A Delsarte–Yudin test of the axes through a cyclic code of length 11 and dimension 6 over GF(3) as a ground state of 1/r⁴ on ℝP²¹

N = 729 undirected axes in ℝ²² act as classical particles. Two at an angle θ have the distance r = sin θ. The energy E sums 1/r⁴ over all 265356 pairs, and E₀ is its minimum. The candidate is the axes through the sequences of length 11 over GF(3) that obey the linear recurrence with characteristic polynomial z⁶ + 2z⁵ + 2z⁴ + 2z³ + z² + 1, with each symbol replaced by a vertex of an equilateral triangle centred at 0 and the whole vector normalized.

Bounds are rounded outwards (lower ones down, upper ones up). Unlike other decimals, differences from a bound (also as percentages) use its printed value.

Words that differ in w places have the inner product 1 − (3/22)w. The code is linear, and listing it gives each word's partners as 132 at w = 5, 132 at w = 6, 330 at w = 8, 110 at w = 9, 24 at w = 11. For axes these inner products are squared.

With t = cos²θ, a pair has f(t) = 1/(1 − t)². The zonal polynomials of ℝP²¹ are P₁ = (22t − 1)/21, P₂ = (208t² − 48t + 1)/161, P₃ = (1456t³ − 728t² + 78t − 1)/805, … Decimals are calculated from unrounded values, and then rounded.
t | partners n | f | P₁ | P₂ | P₃
1/121 | 330 | 14641/14400 | −3/77 | 9041/2357201 | −0.00050220
4/121 | 132 | 14641/13689 | −1/77 | −5263/2357201 | 0.0010379
25/484 | 110 | 234256/210681 | 1/154 | −0.0057416 | 0.0015991
49/484 | 132 | 234256/189225 | 9/154 | −0.010731 | 0.0011750
1/4 | 24 | 16/9 | 3/14 | 2/161 | −17/3220
So E/N = ½ Σ n f = 402.5456. The candidate's structure factors S_k = 1 + Σ n P_k are S₁ = 0, S₂ = 47385/214291, S₃ = 1.1756, so it's a 1-design. Any configuration's S_k are sums of squares, and for h = Σ c_k P_k,
2E/N = 729c₀ − h(1) + Σ n (f − h) + Σ_(k≥1) c_k S_k.
A bound needs h ≤ f and c₁, c₂, … ≥ 0.

In an ideal 2-design, the 728 partners would have Σt = 707/22, Σt² = 553/176. Radau quadrature puts them at 0 and the root of 808t − 79, that is at 0, 0.0978, with weights 399.31, 328.69. Let h touch f nearby. The divided differences of f at 0, 1/10, 1/10 are
order 0: 1, 100/81, 100/81
order 1: 190/81, 2000/729
order 2: 2900/729
Newton's products expand as
t = 1/22 + (21/22) P₁
t(t − 1/10) = 1/880 + (357/2860) P₁ + (161/208) P₂
So h = 35641/32076 + (95060/34749) P₁ + (116725/37908) P₂. The slack f − h = (100/729)t(t − 1/10)²(38 − 29t)/(1 − t)² is nonnegative on [0, 1). Hence E₀/N ≥ (729c₀ − h(1))/2 = (729 × 35641/32076 − 187/27)/2, and
401.548 ≤ E₀/N ≤ 402.546.

These bounds differ by 0.998, which is 32% of the 3.15 saved over random positions. Of the slack, 6.1% comes from t = 1/121, 5.3% from t = 4/121, 3.7% from t = 25/484, under 0.1% from t = 49/484, 50.8% from t = 1/4 and 34.1% from S₂.

Lower degrees give 398.3 (degree 1, contacts at 0.044).